The monomer–dimer gas on the simple cubic lattice with two types of bond

The infinite simple cubic lattice has a site at each integer (r₁,r₂,r₃). Sites that differ by (1,0,0) or (0,1,0) share a bond of type 1, and those that differ by (0,0,1) share a bond of type 2. Dimers cover bonds, no two sharing a site, with activity 3z on type 1 and z on type 2, where z = 1/4. Bound the pressure p = lim (ln Z)/N per site.

Bounds are rounded outwards (lower ones down, upper ones up). Gaps and percentages come from the printed numbers.

By Heilmann–Lieb the matching polynomial's roots are real, with squares x ≤ 4×13 = 52, as a path continues along bonds of total weight at most 13. So p is the mean of g(x) = ½ ln(1 + (1/4)x), whose derivatives alternate in sign. By Godsil, ⟨xᵏ⟩ counts closed walks of length 2k on the tree of self-avoiding paths, each outward step weighted by its activity over z.

From any site, the paths of 1, 2, … steps weigh 14, 158, 1790, 19478, 214070, and the closed walks of 2, 4, … steps 14, 14² + 4×3×11 + 2×13 = 354, 14³ + 2×14×158 + 4×3×11² + 2×13² + 1790 = 10748, then 357274 and 12539364.
With three rings of 4 bonds per cell, of total weight 99, the mean first departs from that on the tree of all non-reversing paths at k = 4: 358066 − 8×99 = 357274.

For k = 0, 1, …, the moments mₖ = ⟨xᵏ⟩ begin 1, 14, 354, 10748, 357274, 12539364, 456366012, 17046599640. The means of (52 − x)xᵏ begin 38, 374, 7660, 201622, 6038884, 195680916.

A Gauss, Radau or Lobatto rule replaces the spectrum by a few weighted nodes with the same moments up to order K, fixing none, one or both ends of x's range as nodes. The others are the roots of a polynomial that is orthogonal under the weight which vanishes at those ends. The rule integrates a Hermite interpolant of g, whose remainder has one sign, so rules with a node at 0 give lower bounds and the others upper bounds.
K = 1: Lobatto gives (19/26) g(0) + (7/26) g(52), so p ≥ 0.355.
   Gauss gives g(14), so p ≤ 0.753.
K = 2: Radau gives (79/177) g(0) + (98/177) g(177/7), so p ≥ 0.551.
   Radau gives (722/801) g(187/19) + (79/801) g(52) ≈ 0.5595 + 0.1301, so p ≤ 0.690.
K = 3: Lobatto gives 0.3796 g(0) + 0.57936 g(3830/187) + 0.04104 g(52) ≈ 0 + 0.52479 + 0.05415, so p ≥ 0.578.
   Gauss, from the roots of 79x² − 2896x + 12578, gives 0.6628 g(5.035) + 0.3372 g(31.62) ≈ 0.270 + 0.369, so p ≤ 0.639.
K = 4: Radau, from the roots of 6289x² − 299261x + 2738873, gives 0.2832 g(0) + 0.4921 g(12.37) + 0.2247 g(35.22) ≈ 0 + 0.3467 + 0.2565, so p ≥ 0.603.
   Radau, from the roots of 37801x² − 1199199x + 4182757, gives 0.5964 g(3.990) + 0.3860 g(27.73) + 0.01761 g(52) ≈ 0.2063 + 0.3997 + 0.0232, so p ≤ 0.630.
K = 5: Lobatto, from the roots of x² − 42.68x + 335.1, gives 0.2543 g(0) + 0.4671 g(10.37) + 0.2709 g(32.31) + 0.007737 g(52) ≈ 0 + 0.2987 + 0.2988 + 0.0102, so p ≥ 0.607.
   Gauss, from the roots of 11575x³ − 680094x² + 9780831x − 20586458, gives 0.4756 g(2.531) + 0.3662 g(18.75) + 0.1582 g(37.47) ≈ 0.117 + 0.318 + 0.185, so p ≤ 0.620.

Gaps are relative to the last row's midpoint, p ≈ 0.615, and K = 9 is skipped.
K | p ≥ | p ≤ | gap/p
6 | 0.6122 | 0.6181 | 0.96%
7 | 0.6131 | 0.6160 | 0.47%
8 | 0.6141 | 0.6156 | 0.24%
10 | 0.61464 | 0.61499 | 0.057%
These rules and 10 exact moments took 0.5 s. The Mayer series begins 7/4 − 177/32 + 2687/96 − 178637/1024 ≈ −150.2, with growing terms. At K = 8, knowing only x ≤ 104 gives p ≤ 0.6158, and having no ceiling p ≤ 0.6160, which multiply the gap by 1.1 and 1.3.

The covered share of the sites is ρ = ⟨zx/(1 + zx)⟩. Its derivatives in x alternate too, and the rules without the top node are Padé approximants. These are the first few.
ρ ≤ 14z/(1 + 14z) ≤ 0.7778
ρ ≥ 98z/(7 + 177z) ≥ 0.4780
ρ ≤ (1106z + 12578z²)/(79 + 2896z + 12578z²) ≤ 0.6687
ρ ≥ (88046z + 1963348z²)/(6289 + 299261z + 2738873z²) ≥ 0.5736
ρ ≤ (162050z + 5423766z² + 20586458z³)/(11575 + 680094z + 9780831z² + 20586458z³) ≤ 0.6291
K = 10 gives 0.6095 ≤ ρ ≤ 0.6118. The Bethe approximation, which ignores rings, gives p ≈ 0.61411, and that lies 0.086% of p below the lower bound.